Making a bootstrap see the offset charge of a loop of three Josephson junctions

Superconducting islands 1 and 2 and the ground, 0, are joined by the junctions 1–0, 1–2 (flux phase π) and 2–0 (area 2). A junction of the default area, 1, has capacitance C and Josephson energy 2, in units of e²/2C. H = 4(n − g)ᵀc⁻¹(n − g) + V, where c is the capacitance matrix in units of C, nⱼ = −i ∂/∂φⱼ counts Cooper pairs, with no cut-off, the offset charges are g = (0.5, 0.5), and
  V = −2 cos φ₁ − 4 cos φ₂ + 2 cos(φ₁ − φ₂).
Bound the ground energy E₀.

Bounds, including those on the charging energy, ε and the shift, are rounded outwards (lower ones down, upper ones up). Gaps and percentages come from the printed numbers.

Here c = [2, −1; −1, 3], so the charging energy at g = 0 is 2.4n₁² + 1.6n₁n₂ + 1.6n₂². With the offsets it is 2.4n₁² + 1.6n₁n₂ + 1.6n₂² − 3.2n₁ − 2.4n₂ + 1.4. With uⱼ = exp(iφⱼ), n − g has the same commutators as n, so squares alone can't prove more than the ground energy at g = 0. But charges are integers, which makes each of these products P nonnegative:
  n₁(n₁ − 1), n₂(n₂ − 1), (n₁ + n₂ − 1)(n₁ + n₂ − 2), (n₁ − n₂)(n₁ − n₂ − 1)

Subtracting
  1.8n₁(n₁ − 1)
leaves the charging energy 0.6n₁² + 1.6n₁n₂ + 1.6n₂² − 1.4n₁ − 2.4n₂ + 1.4, which is at least 0.45 for all real n. Its offset can only raise the energy, so E₀ ≥ 0.45 + min ε, where ε is the local energy of any exp F under 0.6n₁² + 1.6n₁n₂ + 1.6n₂² + V. Take
  F = 0.6 cos φ₁ + cos φ₂ − 0.6 cos(φ₁ − φ₂)
  ∂₁F = −0.6 sin φ₁ + 0.6 sin(φ₁ − φ₂)
  ∂₂F = −sin φ₂ − 0.6 sin(φ₁ − φ₂)
  ε = −1.016 − 1.16 cos φ₁ − 2.472 cos φ₂ + 0.108 cos 2φ₁ + 0.48 cos(φ₁ + φ₂) + 1.16 cos(φ₁ − φ₂) + 0.8 cos 2φ₂ + 0.072 cos(2φ₁ − φ₂) − 0.48 cos(φ₁ − 2φ₂) + 0.108 cos(2φ₁ − 2φ₂)
A sum of squares proves ε ≥ −3.1, so E₀ ≥ −2.65. On the charge states (0, 0), (0, 1), (0, 2), (1, −1), (1, 0),
  H = [1.4, −2, 0, 1, −1; −2, 0.6, −2, 0, 1; 0, −2, 3, 0, 0; 1, 0, 0, 3, −2; −1, 1, 0, −2, 0.6],
and the vector (0.58, 1, 0.42, −0.29, −0.42) gives E₀ ≤ −1.81.

Level L imposes ⟨O†O⟩ ≥ 0 on products of up to L of V's exponentials, or up to L − 1 and one charge, and ⟨O†PO⟩ ≥ 0 on products of up to L − 1. The duals are checked exactly. The gap is the distance to the best upper bound, relative to the shift E₀(g) − E₀(0) ≈ 0.462.

L | free moments | lower bound without P | with P | gap | seconds
1 | 20 | −2.85 | −2.58 | 1.2 | 0.04
2 | 98 | −2.5265 | −2.1701 | 0.27 | 0.5
3 | 248 | −2.512 | −2.115 | 0.15 | 9

A trial state with all |nⱼ| ≤ 15 gives E₀ ≤ −2.044. At g = 0, the last bound without P and a similar trial state put E₀(0) in [−2.512, −2.506], so the shift lies in [0.391, 0.468]. At level 2 the heaviest term with P is about 1.3 O†PO, with P = n₁(n₁ − 1) and O ≈ 1 − 0.1u₁ + 0.1u₂ + 0.1u₂⁻¹ − 0.1u₁⁻¹ + 0.1u₁u₂⁻¹ + 0.1u₁⁻¹u₂, rounded to tenths and without any smaller terms.

kept at level 2 (selected cases) | lower bound | part of the full gain
no P | −2.5265 | 0%
only ⟨P⟩ ≥ 0 | −2.2379 | 81.0%
only single islands' P | −2.1701 | 100%
only P = n₁(n₁ − 1) | −2.1723 | 99.4%
only P = n₂(n₂ − 1) | −2.5159 | 3.0%
only P = (n₁ + n₂ − 1)(n₁ + n₂ − 2) | −2.5265 | 0%
everything | −2.1701 | 100%

The last optimum without P has ⟨n⟩ = g, and its least ⟨P⟩ is ⟨n₁(n₁ − 1)⟩ = −0.21, which no integer charge allows.

As the first offset varies, with the products P shifted to follow it:

g₁ | E₀, from level 2 and a trial state
0 | [−2.515, −2.495]
0.1 | [−2.497, −2.476]
0.2 | [−2.444, −2.421]
0.3 | [−2.356, −2.328]
0.4 | [−2.238, −2.200]